Confining the equilibrium size of ¹A₁ in two electrons on four charges 3/4 (butterfly)

Two electrons move in the continuum around fixed point charges: two equilateral triangles of side R share the edge X(1)–X(2) and have their tips at X(3) and X(4), with a dihedral angle of 120°. In atomic units Ĥ = h₁ + h₂ + 1/r₁₂ + C/R, with h = −∇²/2 − (3/4)/r_X(1) − (3/4)/r_X(2) − (3/4)/r_X(3) − (3/4)/r_X(4). Here C/R is the centres' exact repulsion, so C is 5·(9/16)/1 + (9/16)/1.5 = 3.1875. The point group is C2v, with X(1) at (0.50, 0, −0.22)R, X(2) at (−0.50, 0, −0.22)R, X(3) at (0, 0.75, 0.22)R and X(4) at (0, −0.75, 0.22)R. E(R) is the lowest level in ¹A₁ (totally symmetric). Where is its minimum, with the shape held fixed?

Bounds are rounded outwards (lower ones down, upper ones up), and each chord's constant term comes from its rounded slope. Gaps and percentages come from the printed numbers, and the gaps are rounded up.

At each size, h is replaced by certified lower bounds on its levels, and 1/r₁₂ by the smaller (Q r₁₂ Q)⁻¹ on a set Q of orbital pairs. That is Bazley's lower bound on E, and it also gives a ρ below the next level. A normalized ψ of K correlated Gaussians gives the upper bound λ, with residual r = (Ĥ − λ)ψ. For a shift c that makes Ĥ + c positive, (Ĥ − E)(Ĥ − ρ)/(Ĥ + c) ≥ 0. This weighted form of Temple's inequality puts E within the gap μ(ρ + c)/(ρ − λ) of λ, for a certified μ ≥ ⟨r|(Ĥ + c)⁻¹|r⟩, rounded up far enough to cover the rounding of λ. An uncertified scan with a small basis locates the well and guides the choice of sizes. At R = 1.9, where ρ = −0.333 and c = 2.783:

K | λ | weighted gap
8 | −0.9177 | 0.00751·2.45/0.5847 ≤ 0.0315
16 | −0.92065 | 0.00162·2.45/0.58765 ≤ 0.00676
32 | −0.92119 | 0.000268·2.45/0.58819 ≤ 0.00112
64 | −0.921289 | 3.30×10⁻⁵·2.45/0.588289 ≤ 0.000138
128 | −0.9212997 | 4.78×10⁻⁶·2.45/0.5882997 ≤ 0.0000200
256 | −0.92130115 | 6.21×10⁻⁷·2.45/0.58830115 ≤ 0.00000259

The well's lowest upper bound is U = −0.92130115, at R = 1.9. Other sizes, each with its own c, can do with fewer Gaussians where they lie well above that:

R | Bazley | ρ | K | λ | weighted gap | best lower bound L | seconds
0.6 | 0.4388 | 1.862 | 8 | 0.4944 | 0.00924·6.15/1.3676 ≤ 0.0416 | 0.4528 | 6.3
1.3 | −0.8572 | −0.009 | 16 | −0.83010 | 0.00155·3.24/0.82110 ≤ 0.00612 | −0.83622 | 5.5
1.75 | −0.9371 | −0.282 | 64 | −0.918015 | 3.15×10⁻⁵·2.597/0.636015 ≤ 0.000129 | −0.918144 | 13
1.865 | −0.9387 | −0.322 | 256 | −0.92117868 | 5.74×10⁻⁷·2.469/0.59917868 ≤ 0.00000237 | −0.92118105 | 110
1.887 | −0.9382 | −0.329 | 256 | −0.92129575 | 6.48×10⁻⁷·2.462/0.59229575 ≤ 0.00000270 | −0.92129845 | 140
1.9 | −0.9380 | −0.333 | 256 | −0.92130115 | 6.21×10⁻⁷·2.45/0.58830115 ≤ 0.00000259 | −0.92130374 | 130
1.903 | −0.9380 | −0.334 | 256 | −0.92129591 | 5.92×10⁻⁷·2.452/0.58729591 ≤ 0.00000248 | −0.92129839 | 120
1.925 | −0.9375 | −0.341 | 256 | −0.92118540 | 6.05×10⁻⁷·2.424/0.58018540 ≤ 0.00000253 | −0.92118793 | 110
2.04 | −0.9339 | −0.371 | 64 | −0.918772 | 3.69×10⁻⁵·2.327/0.547772 ≤ 0.000157 | −0.918929 | 10
2.6 | −0.8921 | −0.470 | 32 | −0.88236 | 0.000348·1.735/0.41236 ≤ 0.00147 | −0.88383 | 6.3
5.5 | −0.6803 | −0.605 | 8 | −0.6704 | 0.0145·1.426/0.0654 ≤ 0.3162 | −0.6803 | 4.6
12 | −0.5905 | −0.578 | 8 | −0.575 | no bound | −0.5905 | 4.2
25 | −0.5755 | −0.569 | 8 | −0.5682 | no bound | −0.5755 | 11

Scaling lengths by R turns R²Ĥ into a kinetic energy plus R times a fixed potential, so R²E is concave and lies above its chords. Between sizes a and b, R²(E − U) is therefore at least its own chord less |U|(R − a)(b − R). Give each size with L > U the reach w = R√((L − U)/|U|), rounded down. By Cauchy–Schwarz, E stays above U between two sizes whose reaches add up to more than the step between them:

R | L − U | w | w + next w, against the step
0.6 | 1.37410115 | 0.732 | 1.127 > 0.7
1.3 | 0.08508115 | 0.395 | 0.497 > 0.45
1.75 | 0.00315715 | 0.102 | 0.1232 > 0.115
1.865 | 0.00012010 | 0.0212 | 0.02443 > 0.022
1.887 | 0.00000270 | 0.00323 | —
1.9 | −0.00000259 | no reach | —
1.903 | 0.00000276 | 0.00329 | 0.02459 > 0.022
1.925 | 0.00011322 | 0.0213 | 0.1243 > 0.115
2.04 | 0.00237215 | 0.103 | 0.627 > 0.56
2.6 | 0.03747115 | 0.524 | 3.334 > 2.9
5.5 | 0.24100115 | 2.81 | 10 > 6.5
12 | 0.33080115 | 7.19 | 22.49 > 13
25 | 0.34580115 | 15.3 | —

For small R, uniting the centres and dropping the electrons' repulsion (1s², charge 3) gives E ≥ −9 + 3.1875/R, which is at least 1.62 up to R = 0.3. Its reach there is 0.498, and 1.23 > 0.3 joins it to R = 0.6. For large R, the lowest level of h is above −0.3714 at R = 25 and never falls on stretching (Lieb and Simon), so from there on E ≥ −0.7428 > U. Over all R, then, E is lowest between R = 1.887 and 1.903 (±0.42%). The chords there, rounded down to R²E ≥ 3.30590333 − 3.49042623R and 3.31888740 − 3.49725995R, keep E above −0.9213122 and −0.9213038, so that minimum is in [−0.9213122, −0.92130115]. The minimum is between 0.35880115 and 0.3588122 below separated centres with one 1s electron on a charge 3/4 and one 1s electron on another charge 3/4 (−9/32 − 9/32 = −0.5625), a depth known to ±0.0015%. Other ways of breaking up, or of changing shape, may lie lower. Bazley's bounds alone first exceed U at R = 1.3 and 2.6, going outwards.